A one-dimensional mixture of two Bose gases and three Fermi gases with contact repulsion

Spinless particles fill an infinite line, with ħ = 1, total density 1 and pair potentials λc δ(x − x′). We bound the ground-state energy per particle, E, at λ = 0.05, 0.2, 1 and 5.

Species | Density | Mass | c with A | c with B | c with C | c with D | c with E
A (boson) | 0.2 | 1 | 2 | 2 | 2 | 1 | 2
B (boson) | 0.1 | 1 | 2 | 5 | 1 | 3 | 2
C (fermion) | 0.1 | 1 | 2 | 1 | – | 1 | 0
D (fermion) | 0.1 | 1 | 1 | 3 | 1 | – | 5
E (fermion) | 0.5 | 1 | 2 | 2 | 0 | 5 | –

Bounds on E and e(γ) are rounded outwards (lower ones down, upper ones up). Gaps come from the printed numbers.

A Lieb–Liniger gas of density n, inverse mass μ and coupling g has the energy density μn³e(γ)/2, with γ = g/(μn). Here e rises from γ at weak coupling to π²/3, and is enclosed from its integral equation, at the unrounded γ. The lowest state of any symmetry is bosonic, so this is a lower bound for any set of species that share μ and g. Split H into such pieces, where the μ's of those that hold a species add to at most its 1/mass, and the g's of those that hold a pair to at most its λc. The pieces' energies add to a lower bound. Like fermions never meet, so their coupling counts as ∞.

λ | Piece | n | μ | g | γ | e(γ) ≥ | Energy
0.05 | ABDE | 0.9 | 0.018 | 0.05 | 3.09 | 1.3744 | 0.00902
0.05 | ABE | 0.8 | 0.015 | 0.05 | 4.17 | 1.6180 | 0.00621
0.05 | BCD | 0.3 | 0.12 | 0.05 | 1.39 | 0.81610 | 0.00132
0.05 | BD | 0.2 | 0.11 | 0.05 | 2.27 | 1.1412 | 0.00050
0.05 | DE | 0.6 | 0.024 | 0.2 | 13.9 | 2.5264 | 0.00655
0.05 | B | 0.1 | 0.737 | 0.05 | 0.678 | 0.47067 | 0.00017
0.05 | C | 0.1 | 0.88 | ∞ | ∞ | 3.2898 | 0.00145
0.05 | D | 0.1 | 0.728 | ∞ | ∞ | 3.2898 | 0.00120
0.05 | E | 0.5 | 0.943 | ∞ | ∞ | 3.2898 | 0.19389
So E ≥ 0.2203. Unused coupling: AC 0.1.
0.2 | ABDE | 0.9 | 0.073 | 0.2 | 3.04 | 1.36358 | 0.036283
0.2 | ABE | 0.8 | 0.058 | 0.2 | 4.31 | 1.64604 | 0.024440
0.2 | BCD | 0.3 | 0.38 | 0.2 | 1.75 | 0.961697 | 0.004934
0.2 | BD | 0.2 | 0.31 | 0.2 | 3.23 | 1.40967 | 0.001748
0.2 | DE | 0.6 | 0.096 | 0.8 | 13.9 | 2.52643 | 0.026194
0.2 | B | 0.1 | 0.179 | 0.2 | 11.2 | 2.38738 | 0.000214
0.2 | C | 0.1 | 0.62 | ∞ | ∞ | 3.28986 | 0.001020
0.2 | D | 0.1 | 0.141 | ∞ | ∞ | 3.28986 | 0.000232
0.2 | E | 0.5 | 0.773 | ∞ | ∞ | 3.28986 | 0.158941
So E ≥ 0.254. Unused coupling: AC 0.4.
1 | ABDE | 0.9 | 0.34 | 1 | 3.27 | 1.420 | 0.1760
1 | ABE | 0.8 | 0.29 | 1 | 4.31 | 1.646 | 0.1222
1 | BCD | 0.3 | 0.29 | 0.91 | 10.5 | 2.342 | 0.0092
1 | BC | 0.2 | 0.08 | 0.085 | 5.31 | 1.818 | 0.0006
1 | DE | 0.6 | 0.37 | 4 | 18.0 | 2.672 | 0.1068
1 | C | 0.1 | 0.63 | ∞ | ∞ | 3.289 | 0.0010
So E ≥ 0.415. Unused coupling: AC 2, BB 2.005, BC 0.005, BD 1.09, CD 0.09.
5 | ABDE | 0.9 | 0.61 | 5 | 9.11 | 2.243 | 0.4987
5 | ABE | 0.8 | 0.39 | 5 | 16.0 | 2.609 | 0.2605
5 | CD | 0.2 | 0.39 | 5 | 64.1 | 3.094 | 0.0048
5 | C | 0.1 | 0.61 | ∞ | ∞ | 3.289 | 0.0010
So E ≥ 0.765. Unused coupling: AC 10, BB 15, BC 5, BD 10, DE 20.

From above, a group of species shares one Lieb–Liniger wavefunction, with μ averaged over its particles and g over its pairs. Groups that overlap are independent, and add the mean field λc n n′ for each two of their species. Separate domains divide the line; n is then the density inside one, and its energy is weighted by its share.

λ | Group | Domain (share) | n | μ | g | γ | e(γ) ≤ | Energy
0.05 | AB | 1 (1) | 0.3 | 1 | 7/60 | 0.389 | 0.29570 | 0.00399
0.05 | C | 1 (1) | 0.1 | 1 | ∞ | ∞ | 3.2899 | 0.00164
0.05 | D | 1 (1) | 0.1 | 1 | ∞ | ∞ | 3.2899 | 0.00164
0.05 | E | 1 (1) | 0.5 | 1 | ∞ | ∞ | 3.2899 | 0.20562
Mean field adds 0.03300, so E ≤ 0.2459.
0.2 | AB | 1 (1) | 0.3 | 1 | 7/15 | 1.56 | 0.8848 | 0.0119
0.2 | C | 1 (1) | 0.1 | 1 | ∞ | ∞ | 3.290 | 0.0016
0.2 | D | 1 (1) | 0.1 | 1 | ∞ | ∞ | 3.290 | 0.0016
0.2 | E | 1 (1) | 0.5 | 1 | ∞ | ∞ | 3.290 | 0.2056
Mean field adds 0.1320, so E ≤ 0.353.
1 | A | 1 (0.23) | 20/23 | 1 | 2 | 2.30 | 1.151 | 0.0870
1 | D | 1 (0.23) | 10/23 | 1 | ∞ | ∞ | 3.290 | 0.0311
1 | B | 2 (0.77) | 10/77 | 1 | 5 | 38.5 | 2.974 | 0.0025
1 | C | 2 (0.77) | 10/77 | 1 | ∞ | ∞ | 3.290 | 0.0028
1 | E | 2 (0.77) | 50/77 | 1 | ∞ | ∞ | 3.290 | 0.3468
Mean field adds 0.2298, so E ≤ 0.700.
5 | AB | 1 (0.3) | 1 | 1 | 35/3 | 11.7 | 2.417 | 0.3626
5 | C | 2 (0.58) | 5/29 | 1 | ∞ | ∞ | 3.290 | 0.0049
5 | E | 2 (0.58) | 25/29 | 1 | ∞ | ∞ | 3.290 | 0.6113
5 | D | 3 (0.12) | 5/6 | 1 | ∞ | ∞ | 3.290 | 0.1142
So E ≤ 1.093.

Method | λ = 0.05 | λ = 0.2 | λ = 1 | λ = 5
E ≥, pieces of one species (0.04 s per λ) | 0.2109 | 0.214 | 0.219 | 0.222
E ≥, pieces of up to two species (0.1 s) | 0.2158 | 0.236 | 0.328 | 0.455
E ≥, pieces of up to three species (0.3 s) | 0.2192 | 0.249 | 0.393 | 0.654
E ≥, pieces of up to four species (0.3 s) | 0.2203 | 0.254 | 0.415 | 0.765
E ≥, pieces of up to five species (0.3 s) | 0.2203 | 0.254 | 0.415 | 0.765
E ≤, all independent | 0.2460 | 0.355 | 0.920 | 3.723
E ≤, one group | 1.6450 | 1.645 | 1.645 | 1.645
E ≤, all apart | 0.7369 | 0.900 | 1.211 | 1.506
E ≤, best grouping | 0.2459 | 0.353 | 0.700 | 1.093
best gap/upper bound | 10% | 28% | 41% | 30%